Is there a bond in the 7hδu state of He₂³⁺?

An electron in ℝ³ has H = −½Δ − 2/r_A − 2/r_B in atomic units, with A and B fixed R apart. In ξ = (r_A+r_B)/R and η = (r_B−r_A)/R, the level that becomes 7h in the united atom, 7hδu, has axial angular momentum m = 2, one node in ξ and 3 nodes in η. With its energy E(R), does W = E + 4/R have a well, or dip under its limit at infinite R?

Bounds are rounded outwards (lower ones down, upper ones up), with distances after "good to" rounded up. The percentage and the limit on t come from the printed numbers, and are rounded down.

At large R, 7hδu becomes the antisymmetric pair of n = 5 parabolic states with n₁ = 1, n₂ = 1, at −2/25. There W ≈ −2/25 + 2/R + 150/R³ (uncertified), which repels at long range through the charges 2 and 1 of the fragments.

With E = −2p²/R², 2r_Ar_B(H−E) is the sum of X = −∂(ξ²−1)∂ + 4/(ξ²−1) + p²(ξ²−1) − 4Rξ on ξ > 1 and Y = −∂(1−η²)∂ + 4/(1−η²) + p²(1−η²) on |η| < 1. X's second eigenvalue α and Y's fourth β grow with p and cancel at the level, so 7hδu lies above a trial energy exactly when α + β > 0 there. On Laguerre and Legendre series, X and Y are diagonal plus a sum of squares. Dropping the squares beyond a cut gives exact floors under α and β, and zeroing the coefficients beyond it gives ceilings. At R = 53, cuts at N Laguerre and L Legendre terms of the right parity give:
N | L | W ≥ | W ≤ | above −2/25?
3 | 3 | −0.0806 | −0.0323 | undecided
3 | 4 | −0.0586 | −0.0389 | yes
3 | 5 | −0.0479 | −0.0412 | yes
4 | 6 | −0.0421 | −0.0417 | yes

By the virial theorem the product RE falls as R grows, with slope −⟨−½Δ⟩. So a floor under E at R keeps W ≥ −2/25 inwards as far as (RE + 4)/(−2/25). From R = 200:
E(200) ≥ −0.09, so RW ≥ 200×(−0.09) + 4 = −14, good to 175.
E(175) ≥ −0.0915, so RW ≥ 175×(−0.0915) + 4 = −12.0125, good to 151.
E(151) ≥ −0.0933, so RW ≥ 151×(−0.0933) + 4 = −10.0883, good to 127.
E(127) ≥ −0.0957, so RW ≥ 127×(−0.0957) + 4 = −8.1539, good to 102.
E(102) ≥ −0.0996, so RW ≥ 102×(−0.0996) + 4 = −6.1592, good to 77.
E(77) ≥ −0.106, so RW ≥ 77×(−0.106) + 4 = −4.162, good to 53.
E(53) ≥ −0.118, so RW ≥ 53×(−0.118) + 4 = −2.254, good to 29.
E(29) ≥ −0.145, so RW ≥ 29×(−0.145) + 4 = −0.205, good to 3.
E(3) ≥ −0.165, so RW ≥ 3×(−0.165) + 4 = 3.505, which isn't negative.
These 9 steps (70 ms) prove W ≥ −2/25 for all R ≤ 200. They exclude neither a well above −2/25 nor one beyond 200. The 2/R alone would allow steps of 2/(2/25) ≈ 25; the first is 25, and the shortest but the last 24.

At R = 53, E ≤ −0.11722 lies at least 0.0372 under −2/25, which is at least 49.2% of the repulsion 4/53. Multiplying both charges by t and dividing R by t multiplies E by t² and the repulsion by t³, so 7hδu would dip under its limit for t < 0.492.